Boundary terms in a cluster bound for the attractive Hubbard model on the chain at n = 5/8

Spin-½ electrons move on an infinite one-dimensional lattice. The bonds are j–(j+1). Each site has two bonds.

  H = −Σ_bonds t T_ij + Σ_sites U d_i,

with T_ij = Σ_σ (c†_iσ c_jσ + h.c.), n_i = n_i↑ + n_i↓ and d_i = n_i↑ n_i↓. Here t = 1 and U = −2. There are n = 5/8 electrons per site, and e is the ground-state energy per site.

Take 4 consecutive sites, numbered 1 to 4. Which equalities between the means of equivalent operators raise its lower bound on e most, starting from equal weights?

Bounds are rounded outwards (lower ones down, upper ones up). Gaps and percentages come from the printed numbers.

Averaging a ground state over the lattice's symmetries keeps its energy and gives equivalent terms equal means. So if a cluster operator h has the same total coefficient, for each type of term, as one cell of H − μ Σ n_i, then e − 0.625μ = ⟨h⟩, which is at least the lowest level λ of h over all sectors of particle number and Sᶻ. Each bound has its own best μ, and a cluster's means refer to a mixture of the lowest states of h with the right density. The cluster has the bonds 12 23 34. Equal weights give
  h = −(1/3)(T_12 + T_23 + T_34) − 0.5(d_1 + d_2 + d_3 + d_4) − μ[0.25(n_1 + n_2 + n_3 + n_4)],
and e ≥ −1.4733 at μ ≈ −1.58. The largest sector has 36 states. Some of the means that should agree are (uncertified)
  d_1 0.109, d_2 0.238;
  T_12 1.029, T_23 1.321;
  n_1 0.416, n_2 0.834.

Upper bounds come from trial states. Uncorrelated sites, filled at random so as to minimize just the on-site terms, have energy −0.625. A BCS state (on-site pair amplitudes up to 0.19) gives e ≤ −1.2688. Matrix-product states of bond dimension 16, 40 and 100 give e ≤ −1.3112, −1.3137 and −1.3139. A gap is the distance from a lower bound to −1.3139, relative to the energy −0.625 + 1.3139 = 0.6889 gained over the uncorrelated sites.

If operators F and G are equivalent in the lattice, a multiple of F − G may be added to h, and the best one forces ⟨F⟩ = ⟨G⟩. Below, operators are averaged over the permutations generated by (1 4)(2 3). We write P_ij = c†_i↑ c†_i↓ c_j↓ c_j↑ + h.c., X_ij = Σ_σ (c†_iσ c_jσ + h.c.) n_i,−σ, Y_ij = Σ_σ (c†_iσ c_jσ + h.c.)(n_i,−σ − n_j,−σ)² and R_kij = c†_k↑ c†_k↓ (c_i↓ c_j↑ + c_j↓ c_i↑) + h.c. For the five types of operator whose means disagree most, among simple ones on up to three orbitals, imposing just the most violated relation gives
  n_2 − n_1, with mean 0.418: e ≥ −1.4319;
  T_23 − T_12, with mean 0.292: e ≥ −1.4624;
  n_2 T_34 − n_1 T_23, with mean 0.266: e ≥ −1.4601;
  Y_23 − Y_12, with mean 0.249: e ≥ −1.4677;
  X_23 − X_12, with mean 0.232: e ≥ −1.4591.
Each step below makes such trials and keeps the best, reoptimizing all coefficients.
step | F | G | ⟨F⟩, ⟨G⟩ before | both after | lower bound | its rise as a share of the starting gap
1 | n_2 | n_1 | 0.834, 0.416 | 0.625 | −1.4319 | 26%
2 | X_12 | X_23 | 0.480, 0.374 | 0.421 | −1.4224 | 6.0%
3 | d_1 | d_2 | 0.207, 0.149 | 0.160 | −1.3960 | 17%
4 | X_24 | X_13 | 0.250, 0.196 | 0.236 | −1.3937 | 1.4%
5 | P_12 | P_23 | 0.272, 0.252 | 0.266 | −1.3929 | 0.5%
6 | R_234 | R_123 | 0.268, 0.259 | 0.265 | −1.3927 | 0.1%

At step 3 the largest mismatch, 0.089 between T_23 and T_12, would have gained 0.0090, against 0.0264 for the one kept. Steps 2, 4, 5 and 6 bring in operators that h did not contain. Rounded to three decimals, the final certificate, at μ = −1.727, adds to h
  0.553(n_2 − n_1) + 0.133(X_12 − X_23) + 0.667(d_1 − d_2) + 0.134(X_24 − X_13) + 0.111(P_12 − P_23) + 0.033(R_234 − R_123).
With 0, 1, 2, … electrons the lowest levels are about 0.00, −0.09, −0.313, −0.313, −0.313, 0.004, 0.17, 0.97, 1.45. The proved minimum gives e ≥ −0.3134 − 1.727 × 0.625 ≥ −1.3928. A separate certificate, not shown, has less rounded coefficients, and its own minimum over all particle numbers gives −1.3927.

Optimizing the weights of H's terms imposes 3 relations and gives −1.3965. Whole families, with S_i the spin at i and S_ij = ½ c†_i σ c_j + h.c. (σ being the Pauli matrices), add to that:
family | more relations | lower bound | share of that gap closed
+ X_ij | 3 | −1.3931 | 4.1%
+ R_kij | 1 | −1.3940 | 3.0%
+ n_i d_j | 3 | −1.3942 | 2.8%
+ P_ij | 1 | −1.3948 | 2.1%
+ n_i n_j | 1 | −1.3949 | 1.9%
+ S_i·S_j | 1 | −1.3951 | 1.7%
+ d_k T_ij | 1 | −1.3951 | 1.7%
+ n_k T_ij | 1 | −1.3960 | 0.6%
+ n_k S_i·S_j | 1 | −1.3961 | 0.5%
+ Y_ij | 1 | −1.3962 | 0.4%
+ the families on up to two orbitals together | 11 | −1.3926 | 4.7%
+ the families on up to three orbitals together | 17 | −1.3925 | 4.8%
The first eight families' largest mismatches at the optimized weights are X_24 0.260 against X_13 0.220; R_234 0.283 against R_123 0.224; n_2 d_4 0.078 against n_1 d_3 0.062; P_23 0.280 against P_12 0.251; n_1 n_2 0.206 against n_2 n_3 0.171; S_2·S_3 −0.085 against S_1·S_2 −0.096; d_1 T_23 0.078 against d_2 T_34 0.057; n_1 T_23 0.405 against n_2 T_34 0.377.
The families S_k·S_ij, d_k S_i·S_j and d_i d_j, with three relations in all, gain next to nothing alone and have no row. The last row took <0.1 s from a warm start, and the six chosen relations reach 99.8% of its gain over their starting point.

The gap 0.0786 of the best bound splits among the terms of H by the difference of their uncertified means:
term | coefficient per site | mean in the bound | in the best trial state | part of the gap
d_i | −2 | 0.159 | 0.164 | −0.010
T_ij | −1 | 1.075 | 0.986 | 0.089

Result: −1.3925 ≤ e ≤ −1.3139, a gap of 11%. The lower bound comes from adding the families on up to three orbitals together, by a separate certificate that is not shown. The best mean-field energy found, −1.2688, is too high by 0.0451 to 0.1237.